Nine quantum particles joined as a tree with three leaves: bounds from springs

Nine distinguishable particles of mass 1 move in the two-dimensional continuum at zero total momentum. They are bonded along 12, 13, 26, 34, 45, 67, 78, 79, and H = Σpᵢ²/2mᵢ + Σ_bonds v(r), with ħ = 1. Bound the ground-state energy E for v = −1/r and v = r³.

Bounds are rounded outwards (lower ones down, upper ones up), and the constants in their formulas in the safe direction. Percentages come from the printed numbers.

If the kinetic energy is at least Σap², with each p conjugate to its bond, then E is at least the sum of the lowest levels e(a) of ap² + v. The naive split divides each particle's 1/2m equally among its bonds. Any springs kr²/2 on the bonds give a split that wastes nothing: if their ground state has ⟨r²⟩ = D on a bond, then a = kD²/2 and p = Σₗ⟨rₗ·r⟩pₗ/⟨r²⟩ (optimized Hall–Post). In the tables D, a and e are rounded down in turn, and sums count each bond of a row. For k = 1 the normal modes' z = ω² solve (z − 1)(z − 3)(z⁶ − 12z⁵ + 53z⁴ − 106z³ + 96z² − 34z + 3) = 0, and are 0.129, 0.554, 1, 1.26, 2.13, 3, 3.69, 4.23, so Σω = ΣD ≈ 10.40.
bonds | naive a | D | a
12 | 1/4 + 1/4 = 1/2 | 1.279270 | 0.818265
13 | 1/4 + 1/4 = 1/2 | 1.282775 | 0.822755
26 | 1/4 + 1/4 = 1/2 | 1.276650 | 0.814917
34 | 1/4 + 1/4 = 1/2 | 1.293724 | 0.836860
45 | 1/4 + 1/2 = 3/4 | 1.358189 | 0.922338
67 | 1/4 + 1/6 = 5/12 | 1.249909 | 0.781136
78, 79 | 1/6 + 1/2 = 2/3 | 1.328335 | 0.882236

For v = −1/r, scaling gives e(a) = −1/a. The best springs obey k ∝ 1/D^(3/2), solved by iteration (0.09 s) and rounded.
bond | naive e | e at k = 1 | tuned k | D | a | e
12 | −2.0000 | −1.2221 | 0.93 | 1.3272 | 0.8190 | −1.2211
13 | −2.0000 | −1.2155 | 0.91 | 1.3469 | 0.8254 | −1.2116
26 | −2.0000 | −1.2272 | 0.94 | 1.3158 | 0.8137 | −1.2290
34 | −2.0000 | −1.1950 | 0.85 | 1.4074 | 0.8418 | −1.1880
45 | −1.3334 | −1.0843 | 0.67 | 1.6491 | 0.9110 | −1.0977
67 | −2.4000 | −1.2802 | 1 | 1.2644 | 0.7993 | −1.2511
78 (×2) | −1.5000 | −1.1335 | 0.76 | 1.5159 | 0.8732 | −1.1453
Summing over bonds gives E ≥ −14.7334 (naive), −9.4913 (k = 1) and −9.4891 (tuned k). Parabolas α + 0.246 kr²/2 that touch v lie above it, so envelope theory gives Σα + Σω ≤ −7.1169 + 9.5670 × √0.246, and E ≤ −2.3718. A Gaussian with variances sD has ⟨H⟩ ≤ 2.3918/s − 8.4432/√s, so E ≤ −7.4512 at s = 0.321. Write it as exp(−ρ²/4s). Any function of this hyperradius ρ sees at most −0.59795∇² − 32.160/ρ in 16 dimensions, the operator that reproduces those terms, so E ≤ −7.6874. On a tree, a product of two-body ground states has no cross terms, so E ≤ 8 e(1) ≤ −8.0000.
Thus −9.4891 ≤ E ≤ −8.0000. Relative to the best upper bound, the three splits fall short by 84%, 19% and 19%, and the envelope misses by 70%. Tuning the springs closes under 1% of the gap left at k = 1.

For v = r³, scaling gives e(a) ≥ 2.18746 a^(3/5). The best springs obey k ∝ √D, solved by iteration (0.08 s) and rounded.
bond | naive e | e at k = 1 | tuned k | D | a | e
12 | 1.443 | 1.93944 | 0.98 | 1.292288 | 0.818304 | 1.93949
13 | 1.443 | 1.94581 | 0.98 | 1.295756 | 0.822701 | 1.94574
26 | 1.443 | 1.93467 | 0.98 | 1.289973 | 0.815374 | 1.93532
34 | 1.443 | 1.96576 | 0.98 | 1.306269 | 0.836105 | 1.96470
45 | 1.840 | 2.08388 | 1 | 1.358838 | 0.923220 | 2.08508
67 | 1.293 | 1.88614 | 0.97 | 1.267724 | 0.779455 | 1.88371
78 (×2) | 1.715 | 2.02904 | 0.99 | 1.335491 | 0.882850 | 2.02988
Summing over bonds gives E ≥ 12.335 (naive), 15.81378 (k = 1) and 15.81380 (tuned k). Parabolas α + 2.72 kr²/2 that touch v lie below it, so envelope theory gives Σα + Σω ≥ −2.839 + 10.313 × √2.72, and E ≥ 14.169. A Gaussian with variances sD has ⟨H⟩ ≤ 2.5784/s + 45.120 s^(3/2), so E ≤ 15.880 at s = 0.271. Functions of its hyperradius see at most −0.64460∇² + 0.67398 ρ³ in 16 dimensions, so E ≤ 15.866. On a tree, a product of two-body ground states has no cross terms, so E ≤ 8 e(1) ≤ 17.500, as e(1) ≤ 2.18747.
Thus 15.81380 ≤ E ≤ 15.866. Relative to the best upper bound, the three splits fall short by 22%, 0.33% and 0.33%, and the envelope misses by 11%. Tuning the springs closes under 1% of the gap left at k = 1.